35 electrons in a three-dimensional parabolic dot

N = 35 electrons have H = Σ½(pᵢ² + rᵢ²) + ΣV(rᵢⱼ) on ℝ³, in oscillator units, with V = 0.25/r for each of 595 pair distances r. This is Hooke's atom with ω = 16 in atomic units. E is the ground-state energy.

Bounds are rounded outwards (lower ones down, upper ones up), and the constants in the tangent bound in the safe direction. Gaps come from the printed numbers.

Filling shells gives 2 × 1.5 + 6 × 2.5 + 12 × 3.5 + 15 × 4.5 = 127.5 for V = 0, of which 126 is internal. Keeping fractions x of the internal kinetic energy and y of the trap leaves 126√(xy).

Tangent: convexity in r² gives 1/r ≥ 3/(2 × 3) − r²/(2 × 3³). Over 595 pairs that uses 35 × 0.25/3³ ≤ 0.32408 of the trap, so E ≥ 1.5 + 126√0.67592 + 223.125/3, at least 179.46.

Pairs: give them 0.05 of the kinetic energy and 0.37 of the trap, as 0.1p²/35 + 0.37r²/70 + 0.25/r each. Its levels are certified to be at least 0.1374 if even and 0.1381 if odd, and the Young diagram [2¹⁷,1] allows the most even pairs, (595 − 272)/2 = 161.5. So E ≥ 1.5 + 126√(0.95 × 0.63) + 161.5 × 0.1374 + 433.5 × 0.1381 ≥ 181.03. Giving them everything, as Hall and Post do, yields 152.19.

Onsager: centre a countercharge 35 on the centre of mass, ρ = 0, filling a ball of radius 2.9. Its potential is at least 52.5(1 − ρ²/25.23)/2.9, and its self-energy is 735/2.9. Spreading each electron in a ball of radius 2.9/∛35 costs at most 0.9∛35/2.9. As field energy is positive, ΣV + 0.35877 × ½Σρᵢ² ≥ 0.25 × (380.172 − 35.531) up to rounding, so E ≥ 1.5 + 126√0.64123 + 86.160, at least 188.55.

From above, average the C(20, 15) determinants of least quanta at internal frequency Ω. By relative quanta q, with 1/r in units of √(Ω/2π):
q | pairs | ⟨1/r⟩ | product
0 | 27545/608 | 2 | 90.609
1 | 126945/608 | 4/3 | 278.388
2 | 22245/304 | 7/6 | 85.370
3 | 53055/304 | 1 | 174.523
4 | 22545/608 | 11/12 | 33.991
5 | 31185/608 | 5/6 | 42.743
6 | 735/152 | 25/32 | 3.778
The sum is 709.402, so the energy is 1.5 + 63(Ω + 1/Ω) + 70.753√Ω, and Ω = 0.78 gives E ≤ 193.90.

Relative to the shift 193.90 − 127.5, the gaps are 22% for the tangent, 19% for pairs and 8.1% for Onsager, so 188.55 ≤ E ≤ 193.90.

For other N:
N | free | tangent point | tangent bound | radius | Onsager | Ω | upper
17 | 49.5 | 2.6 | 62.91 | 2.55 | 64.53 | 0.84 | 66.62
34 | 123 | 3 | 172.19 | 2.85 | 180.72 | 0.79 | 185.88
36 | 132 | 3 | 186.80 | 2.9 | 196.49 | 0.78 | 202.02
70 | 315 | 3.45 | 501.48 | 3.3 | 540.47 | 0.71 | 553.22